Glauber dynamics of a lattice gas on the anisotropic triangular lattice

Every site of the anisotropic triangular lattice (each site has 4 slanted bonds and 2 horizontal bonds) has a particle (●) or none (○). A configuration's weight has a factor 1/2 per slanted bond with both ends occupied, 0 per horizontal bond with both ends occupied and 1/3 per particle. At rate 1 each site is redrawn given the rest. Bound the generator's least nonzero decay rate Δ, for all large periodic systems whose sides are multiples of 6 cells.

All bounds and ranges are rounded outwards (lower limits down, upper ones up). The percentage width comes from the printed bounds.

Dobrushin's bound. A one-site difference between two coupled copies heals at rate 1. It spreads to a neighbour no faster than its influence, the total variation by which it changes that neighbour's law. So Δ ≥ 1 − Σ influence. Throughout, outside neighbours are treated as independent, even if shared or adjacent, which only adds cases. A site's law, as one neighbour (the partner) changes, with one row for each value of its odds:
other neighbours | odds ●:○ without the partner | P(●) if the partner is ●, ○ | influence
slanted bond:
slanted ●●●, horizontal ●● | 0:1 | 0, 0 | 0
slanted ●●●, horizontal ○○ | 1:24 | 1/49, 1/25 | 24/1225
slanted ●●○, horizontal ○○ | 1:12 | 1/25, 1/13 | 12/325
slanted ●○○, horizontal ○○ | 1:6 | 1/13, 1/7 | 6/91
slanted ○○○, horizontal ○○ | 1:3 | 1/7, 1/4 | 3/28
horizontal bond:
slanted ●●●●, horizontal ● | 0:1 | 0, 0 | 0
slanted ●●●●, horizontal ○ | 1:48 | 0, 1/49 | 1/49
slanted ●●●○, horizontal ○ | 1:24 | 0, 1/25 | 1/25
slanted ●●○○, horizontal ○ | 1:12 | 0, 1/13 | 1/13
slanted ●○○○, horizontal ○ | 1:6 | 0, 1/7 | 1/7
slanted ○○○○, horizontal ○ | 1:3 | 0, 1/4 | 1/4
Here 1 − (4·3/28 + 2·1/4) gives Δ ≥ 1/14.

Pairs. Minus the generator is a sum H of projectors hₓ = 1 − (conditional average over site x), which commute unless adjacent, so H² ≥ H + Σ{h,h′} over bonds. Also {h,h′} ≥ −c(h + h′), with c the two sites' maximal correlation given the rest. The largest distinct values:
bond | their odds without each other | joint weights | c²
slanted | 1:3, 1:3 | [[1,6], [6,18]] | 18²/(7·24·7·24) = 9/784
horizontal | 1:3, 1:3 | [[0,1], [1,3]] | 1²/(1·4·1·4) = 1/16
So the largest c on each bond equals the largest influence, and this gains nothing on Dobrushin.

The coefficient of h may depend on the other sites, which h leaves alone. An exact check shows {h,h′} + ah + a′h′ ≥ 0 with these a, listed by the site's odds without its partner, for partner ●, ○ (a dash where h vanishes):
slanted bond: 1:24 → 0.497, 0.864; 1:12 → 0.953, 0.001; 1:6 → 0.301, 0.045; 1:3 → 0.335, 0.064
horizontal bond: 1:48 → –, 0.888; 1:24 → –, 0.889; 1:12 → –, 0.077; 1:6 → –, 0.143; 1:3 → –, 0.251
Over its bonds, a site's a add up to 2·0.001 + 2·0.301 + 2·0.077 = 0.758 amid slanted ●●○○, horizontal ○○; 3·0.045 + 0.335 + 2·0.143 = 0.756 amid slanted ●○○○, horizontal ○○; 4·0.064 + 2·0.251 = 0.758 amid slanted ○○○○, horizontal ○○. Leaving out cases in which two neighbours exclude each other, the largest possible sum is 0.758, so Δ ≥ 0.242.

Clusters. A semidefinite program shares the products in H² among the bonds and the connected sets of k sites, so that each set's Σb{h,h′} + Σah is ≥ 0 for every boundary. Then Δ ≥ 1 − Σa, summed over the sets that contain a site, amid neighbours that do not exclude each other.
k | shapes | boundary cases | Δ ≥ (each a constant) | Δ ≥ (each a depends on the neighbours) | unknowns in the latter | seconds
2 | 2 | 34 | 0.0714 | 0.244 | 13 | 0.02
3 | 4 | 406 | 0.455 | 0.500 | 84 | 0.2
Without the positive products of non-neighbours, k = 3 gives 0.494.

Upper bound. Δ ≤ ⟨H²⟩/⟨H⟩ for any test function. Take Σεₓuₓ, with u = 1, 0 on ●, ○ and ε having phases in multiples of π/3 whose differences have mean cosine 0 on slanted bonds and −1 on horizontal bonds (averaging over the pattern's symmetric images gives every such bond that mean). With dₓ = hₓuₓ, the ratio is 1 + 2Σ_bonds Re(ε*ε′)⟨dd′⟩/Σ_sites |ε|²⟨d²⟩. Each average lies between its extremes over all boundary conditions of a surrounding patch:
patch | ⟨d²⟩ | ⟨dd′⟩ slanted | ⟨dd′⟩ horizontal | Δ ≤
10 sites (0.02 s) | 0.093 to 0.179 | 0.0061 to 0.0186 | 0.0149 to 0.0348 | 0.834
14 sites (0.03 s) | 0.093 to 0.164 | 0.0061 to 0.0152 | 0.0149 to 0.03 | 0.819
20 sites (0.6 s) | 0.094 to 0.116 | 0.0061 to 0.0119 | 0.0151 to 0.0263 | 0.740
Per cell, the last is 1 + (−2·0.0151)/(0.116). So 0.500 ≤ Δ ≤ 0.740, a width of 32% of the upper bound.